Rydberg blockade on a king's graph with vacancies (15 atoms), at detuning Δ = 6

15 atoms sit on a square grid of spacing 1 (dots are empty):
  .  1  2  3  4
  5  6  7  .  8
  9  . 10 11 12
 13  .  . 14 15
A radius of 1.6 blockades 29 pairs. No such pair may be doubly excited. In units of half the Rabi frequency, H = −Σ σˣᵢ − Δk on the allowed configurations, where k counts excited atoms and Δ = 6. Bound the lowest energy E₀.

Bounds, including those on Hψ/ψ, ⟨k⟩ and the cliques' levels, are rounded outwards (lower ones down, upper ones up). Widths come from the printed bounds.

Keeping the blockade only inside the cliques {1,2,6,7}, {3,4,8}, {5}, {9,13}, {10}, {11,12,14,15} enlarges the space, which can only lower the energy. Each clique is then a superatom whose drive grows as √size, with lowest level −(6 + √(36 + 4×4))/2 > −6.606, −(6 + √(36 + 4×3))/2 > −6.465, −(6 + √(36 + 4×2))/2 > −6.317 and −(6 + √(36 + 4×1))/2 > −6.163, so E₀ ≥ −2×6.606 − 6.465 − 6.317 − 2×6.163 = −38.32.

Off-diagonal elements are ≤ 0, so E₀ ≥ min Hψ/ψ for any ψ > 0 (Barta). The N(k) configurations with k excitations leave at most F(k) atoms free to be excited. Take ψ = 2.4ᵏ. Then Hψ/ψ (last column) is lowest for an excited set that leaves the most free:
k | N | such a set | its free atoms | F | −k/2.4 − 6k − 2.4F ≥
0 | 1 | {} | {1…15} | 15 | −36
1 | 15 | {13} | {1…8,10,11,12,14,15} | 13 | −37.62
2 | 76 | {4,13} | {1,2,5,6,7,10,11,12,14,15} | 10 | −36.84
3 | 159 | {2,5,13} | {4,8,10,11,12,14,15} | 7 | −36.05
4 | 135 | {2,4,5,13} | {10,11,12,14,15} | 5 | −37.67
5 | 39 | {2,4,5,10,13} | {12,15} | 2 | −36.89
6 | 3 | {2,4,5,10,12,13} | {} | 0 | −38.5
So this ψ gives E₀ ≥ −38.50. From above, ψ = 13ᵏ weights the rows by N×169ᵏ, mostly k = 5 (7.1%) and k = 6 (92.7%). The unrounded weights give ⟨k⟩ ≥ 5.925, so E₀ ≤ −(6 + 2/13)⟨k⟩ ≤ −36.46.

Now let ψ be any function of k. Barta gives E₀ ≥ −38 if every ratio r(k) = ψ(k+1)/ψ(k) has F(k)r(k) ≤ 38 − 6k − k/r(k−1). Rounding each down:
  r(0) = 38/15 → 2.533
  r(1) = (38 − 6 − 1/2.533)/13 → 2.431
  r(2) = (38 − 12 − 2/2.431)/10 → 2.517
  r(3) = (38 − 18 − 3/2.517)/7 → 2.686
  r(4) = (38 − 24 − 4/2.686)/5 → 2.502
  r(5) = (38 − 30 − 5/2.502)/2 → 3
and finally 38 − 36 − 6/3 ≈ 0 ≥ 0. This is a tridiagonal eigenproblem with squared off-diagonals (k+1)F(k) = 15, 26, 30, 28, 25, 12. Rayleigh's upper bound replaces F(k) by its mean (k+1)N(k+1)/N(k), giving 15, 2²×76/15 ≈ 20.3, 3²×159/76 ≈ 18.8, 4²×135/159 ≈ 13.6, 5²×39/135 ≈ 7.22, 6²×3/39 ≈ 2.77.

Or each excited atom brings its own factor:
atoms | neighbours | factor | true occupation ≈
13 | 13: {9} | 5.74 | 0.97
4 | 4: {3,8} | 3.16 | 0.72
5 | 5: {1,6,9} | 5.58 | 0.97
9 | 9: {5,6,13} | 0.43 | <0.0001
15 | 15: {11,12,14} | 3.16 | 0.72
1 | 1: {2,5,6,7} | 0.42 | <0.0001
2 | 2: {1,3,6,7} | 5.55 | 0.97
3 | 3: {2,4,7,8} | 0.46 | <0.0001
8 | 8: {3,4,11,12} | 3.16 | 0.24
10 | 10: {6,7,11,14} | 5.57 | 0.97
12 | 12: {8,11,14,15} | 3.16 | 0.24
14 | 14: {10,11,12,15} | 0.3 | <0.0001
6 | 6: {1,2,5,7,9,10} | 0.18 | <0.0001
7 | 7: {1,2,3,6,10,11} | 0.3 | <0.0001
11 | 11: {7,8,10,12,14,15} | 0.18 | <0.0001
Of the 428 configurations, none is worse than the first of these three:
  {3,6,11,13} excited, none free: −24 − 1/0.46 − 2/0.18 − 1/5.74 ≥ −37.460
  {1,3,9,10} excited, {12,15} free: −24 − 1/0.42 − 1/0.46 − 1/0.43 − 1/5.57 − 2×3.16 ≥ −37.380
  {1,3,9,10,15} excited, none free: −30 − 1/0.42 − 1/0.46 − 1/0.43 − 1/5.57 − 1/3.16 ≥ −37.377
So E₀ ≥ −37.460, against −38.50 with one factor.

Barta's and Rayleigh's bounds, each optimized separately, with parameters counted after symmetry and widths relative to the 1.1944 that driving provably gains below −36:
  ψ(k), from the two tridiagonal eigenvalues (6 parameters): [−37.9996, −36.4728], 128%
  a factor per excited atom (15 parameters, 0.1 s): [−37.3466, −37.1771], 14%
  × a function of k (20 parameters): [−37.2893, −37.1772], 9.4%
  × a factor per free atom (32 parameters, 0.2 s): [−37.1993, −37.1939], 0.45%
  × pair factors at distance 2 in the blockade graph (57 parameters, 0.4 s): [−37.1989, −37.1939], 0.42%
  eigenvector (all 428 configurations): [−37.1945, −37.1944]

Eigenvectors also give E₀ ≥ −35.743 at Δ = 5.75 and −38.6496 at 6.25. By concavity in Δ, the ground state's ⟨k⟩ lies between 4(37.1944 − 35.743) = 5.8056 and 4(38.6496 − 37.1944) = 5.8208. So a measurement finds one of the 3 maximum independent sets with probability ≥ ⟨k⟩ − 5 ≥ 0.8056 (numerically 0.83).